Density-matrix conditions for a C₁₁H₁₁ cation with one square in the Hubbard model

The neutral parent is C₁₁H₁₁, with the SMILES [CH2]C(=C)C=C(C=C)C1=CC=C1. Its 11 carbons, numbered in that order, have one π orbital each, and the 11 bonds are 1–2–3, 4–5–6–7, 8–9–10–11, 2–4, 5–8 and 8–11. The Hamiltonian is H = −t Σ hᵢⱼ + U Σ nᵢ↑nᵢ↓, where hᵢⱼ = Σσ (c†ᵢσ cⱼσ + h.c.) hops along a bond. Here t = 1 and U = 2, so energies are in units of t.

We bound E₀, the lowest energy of this finite lattice model with 10 π electrons and any spin, by minimizing ⟨H⟩ under conditions that every two-electron density matrix obeys. The dual solutions are verified in interval arithmetic.

Bounds are rounded outwards (lower ones down, upper ones up). Gaps, gains and their percentages come from the printed numbers.

The Hückel levels are ±2.294, ±1.828, ±1.414, ±0.631 and 0 (three times), so 10 free electrons leave an open shell, with two in the three orbitals at 0. The best determinant found, with Sᶻ = 1, gives E₀ ≤ −8.434 and a Lanczos vector of spin 1 over 213,444 determinants gives E₀ ≤ −9.000, a correlation energy of 0.566.

Averaged over spin rotations and the four permutations of the atoms that preserve H, the one- and two-electron density matrices have 2023 distinct entries, which fix ⟨H⟩ and are tied by ⟨Σnᵢ⟩ = 10 and ⟨c†c(Σnᵢ − 10)⟩ = 0. Condition D asks for ⟨A†A⟩ ≥ 0 for every combination A of products cc, which gives blocks of 66 singlet and 55 triplet pairs. Alone, it lets all 45 electron pairs take the ground state of two electrons with the one-body terms divided by 9. That energy is at least −0.4656 for a singlet and −0.4580 for a triplet, so E₀ ≥ 45×(−0.4656) = −20.9520. This puts 8.20 electrons in one orbital.

Q does the same for c†c†, and G for c†c less a constant, with 121 charge and 121 spin operators. T1 and T2 ask for ⟨A†A + AA†⟩ ≥ 0 with A made of ccc or of c†cc, in which three-electron terms cancel. Here their terms lie on at most two atoms or on one of the 14 connected triples. Symmetry splits the blocks further.

conditions | largest block | seconds | E₀ ≥ | gap/correlation energy
DQ | 47 | 4.4 | −10.451 | 256%
DG | 83 | 9.5 | −9.328 | 58%
DQG | 83 | 11 | −9.259 | 46%
DQG + T1 | 93 | 14 | −9.199 | 35%
DQG + T2 terms within a bond | 83 | 11 | −9.259 | 46%
DQG + T2 terms on any two atoms | 231 | 18 | −9.218 | 39%
DQG + T1 + T2 | 288 | 30 | −9.127 | 22%

The optima found violate the missing conditions by these lowest eigenvalues, for A with a unit vector of coefficients over distinct products of spin orbitals.

optimum | Q (singlet, triplet) | G (charge, spin) | T1 (spin ½, 3/2) | T2 (spin ½, 3/2)
D | −3.8, −3.8 | −13, −33 | −3.0, −2.2 | −17, −16
DQ | imposed | −0.33, −0.30 | −0.071, −0.033 | −0.39, −0.31
DG | −0.046, −0.0070 | imposed | −0.048, −0.017 | −0.052, −0.016
DQG | imposed | imposed | −0.015, −0.010 | −0.019, −0.017
DQG + T1 | imposed | imposed | imposed | −0.017, −0.012

A most violated T2 operator at the DQG optimum has 7%, 64% and 29% of its weight on one, two and three atoms. Of the 0.132 that T1 and T2 gain together, T1 alone brings 45% and T2 within bonds 0%. Taking one block out of DQG lowers its unrounded bound by 0.232 for G's spin block, 0.202 for D's singlets, 0.064 for Q's singlets, 0.048 for G's charge block, 0.006 for D's triplets and 0.001 for Q's triplets. Some of the uncertified optimal moments compare with the symmetry-averaged trial state's as follows.

moment | DQ | DQG | all five | trial state
⟨n₁⟩ | 0.906 | 0.913 | 0.910 | 0.939
⟨n₂⟩ | 0.938 | 0.942 | 0.940 | 0.952
⟨n₄⟩ | 0.871 | 0.842 | 0.832 | 0.785
⟨n₅⟩ | 0.927 | 0.921 | 0.913 | 0.907
⟨n₆⟩ | 0.982 | 0.979 | 0.978 | 0.984
⟨n₁↑n₁↓⟩ | 0.025 | 0.058 | 0.064 | 0.078
⟨n₂↑n₂↓⟩ | 0.074 | 0.149 | 0.161 | 0.171
⟨n₄↑n₄↓⟩ | 0.033 | 0.082 | 0.092 | 0.094
⟨n₅↑n₅↓⟩ | 0.064 | 0.137 | 0.150 | 0.157
⟨n₆↑n₆↓⟩ | 0.080 | 0.150 | 0.155 | 0.158
⟨h₁₂⟩ | 1.153 | 1.116 | 1.116 | 1.125
⟨h₂₄⟩ | 0.855 | 0.939 | 0.957 | 0.943
⟨h₄₅⟩ | 1.185 | 1.143 | 1.171 | 1.185
⟨h₅₆⟩ | 0.741 | 0.837 | 0.820 | 0.793
⟨h₅₈⟩ | 1.026 | 1.030 | 1.062 | 1.068
⟨S₁·S₂⟩ | −0.525 | −0.246 | −0.225 | −0.219
⟨S₂·S₄⟩ | −0.256 | −0.147 | −0.138 | −0.120
⟨S₄·S₅⟩ | −0.491 | −0.203 | −0.205 | −0.190
⟨S₅·S₆⟩ | −0.199 | −0.124 | −0.101 | −0.087
natural occupation 4 | 1.912 | 1.785 | 1.795 | 1.825
natural occupation 5 | 0.833 | 0.886 | 0.910 | 1.000
natural occupation 6 | 0.797 | 0.868 | 0.895 | 1.000
natural occupation 7 | 0.382 | 0.371 | 0.329 | 0.143

As U varies, the first three rungs give these lower bounds.

U | best determinant | trial spin | E₀ ≤ | DQ | DG | DQG | last gap/correlation energy
−4 | −24.972 | 0 | −25.907 | −180.908 | −26.396 | −26.285 | 40%
1 | −10.307 | 1 | −10.474 | −11.090 | −10.580 | −10.552 | 47%
2 | −8.434 | 1 | −9.000 | −10.451 | −9.328 | −9.259 | 46%
4 | −5.827 | 1 | −6.992 | −9.746 | −7.834 | −7.667 | 58%
8 | −3.735 | 1 | −5.051 | −9.112 | −6.656 | −6.335 | 98%
16 | −2.876 | 1 | −3.711 | −8.655 | −6.043 | −5.561 | 222%